Hydrogen in a spherical cavity with a screening cloud and a Robin wall: Temple and Lehmann bounds

In atomic units, H = −½∇² − 1/r + 0.15 − 0.0005r² acts in the 3D continuum region r < 10, with ∂ψ/∂r = −0.25ψ at r = 10. The terms after the first two are the potential of a uniform cloud of charge −1 that fills the ball. Enclose E, the lowest level with ℓ = 3. Levels are counted within that sector.

Bounds, including intermediate ones, are rounded outwards (lower ones down, upper ones up). Gaps and percentages come from the printed numbers.

If E < ρ ≤ E₂, the second level, then (H − E)(H − ρ) ≥ 0. That gives Temple's E ≥ ⟨H⟩ − variance/(ρ − ⟨H⟩) whenever ⟨H⟩ < ρ. A polynomial with one node whose local energy Hψ/ψ is proved to exceed 0.351 shows that E₂ does too. Rounding down, take ρ = 0.35.

Put r = 10x and write the radial function as r³ f(x). On 0 < x < 1,
  Hf = [−x f″ − 8f′ − (20 − 30x + 10x³)f]/(200x).
The measure is x⁸ dx, and f needs f′(1) = −(11/2)f(1). The first three basis functions are
  f₁ = 13 − 11x,  Hf₁ = −(43/50)/x + 61/20 − (33/20)x − (13/20)x² + (11/20)x³
  f₂ = 15x − 13x²,  Hf₂ = −(3/5)/x − 33/100 + (71/20)x − (39/20)x² − (3/4)x³ + (13/20)x⁴
  f₃ = 17x² − 15x³,  Hf₃ = −153/100 + (11/20)x + (81/20)x² − (9/4)x³ − (17/20)x⁴ + (3/4)x⁵
i, j | ⟨fᵢ, fⱼ⟩ | ⟨fᵢ, Hfⱼ⟩ | ⟨Hfᵢ, Hfⱼ⟩
1, 1 | 53/45 | 28703/171600 | 4596433/180180000
1, 2 | 139/132 | 462529/3003000 | 7324567/288288000
2, 2 | 21/22 | 88117/600600 | 1446227/53040000
1, 3 | 815/858 | 71319/500500 | ≈0.0252032604
2, 3 | 317/364 | 670547/4804800 | ≈0.0286719191
3, 3 | 73/91 | 5549573/40840800 | ≈0.0315792313

Alone, f₁ has ⟨H⟩ = 86109/606320 ≈ 0.14202 and variance 0.0014902. Subtracting 0.0014902/0.20798 ≈ 0.00717 gives E ≥ 0.13485.
The 2×2 secular equation ε² − 0.525788ε + 0.0532013 ≈ 0 has roots 0.13676 and 0.38904 (rounded up), so E ≤ 0.13676. Lehmann's vector, which maximizes the Temple bound, is near
  f = 9f₁ − 5f₂ = 117 − 174x + 65x²,
  Hf = −(237/50)/x + 291/10 − (163/5)x + (39/10)x² + (87/10)x³ − (13/4)x⁴,
with ⟨H⟩ ≈ 0.1369686 and variance 7.746e-5. Subtracting 7.746e-5/0.2130 ≈ 0.0003637 gives E ≥ 0.136604.
The 3×3 secular equation ε³ − 1.27550ε² + 0.432528ε − 0.0378362 ≈ 0 has roots 0.13664, 0.35188 and 0.78700 (rounded up), so E ≤ 0.13664. Lehmann's vector is near
  f = 10f₁ − 7f₂ + f₃ = 130 − 215x + 108x² − 15x³,
  Hf = −(22/5)/x + 782/25 − (204/5)x + (56/5)x² + (17/2)x³ − (27/5)x⁴ + (3/4)x⁵,
with ⟨H⟩ ≈ 0.136840 and variance 4.795e-5. Subtracting 4.795e-5/0.2132 ≈ 0.000225 gives E ≥ 0.136615.

More polynomials close the gap, which is given relative to Δ = E₂ − E ≈ 0.215:
functions | Ritz upper | Temple with Ritz's vector | Lehmann lower | gap/Δ | seconds
1 | 0.1421 | 0.1348 | 0.1348 | 0.034 | 0.002
2 | 0.13676 | 0.13639 | 0.13661 | 7.0e-4 | 0.002
3 | 0.136631 | 0.136608 | 0.136617 | 6.5e-5 | 0.003
4 | 0.13662651 | 0.13662566 | 0.13662597 | 2.5e-6 | 0.004
6 | 0.1366264127172 | 0.1366264127068 | 0.1366264127099 | 3.4e-11 | 0.008

At ρ = 0.35, raising the lower bound from 0.136617 to 0.1366264127099 closes 67% of the 3-function gap.

The sector's lowest level of H + gr² is concave in g, with slope ⟨r²⟩. Local-energy bounds put it above 0.143128 at g = 0.0001, above 0.130086 at g = −0.0001 and below 0.136627 at g = 0. The two chords give 65.01 ≤ ⟨r²⟩ ≤ 65.41.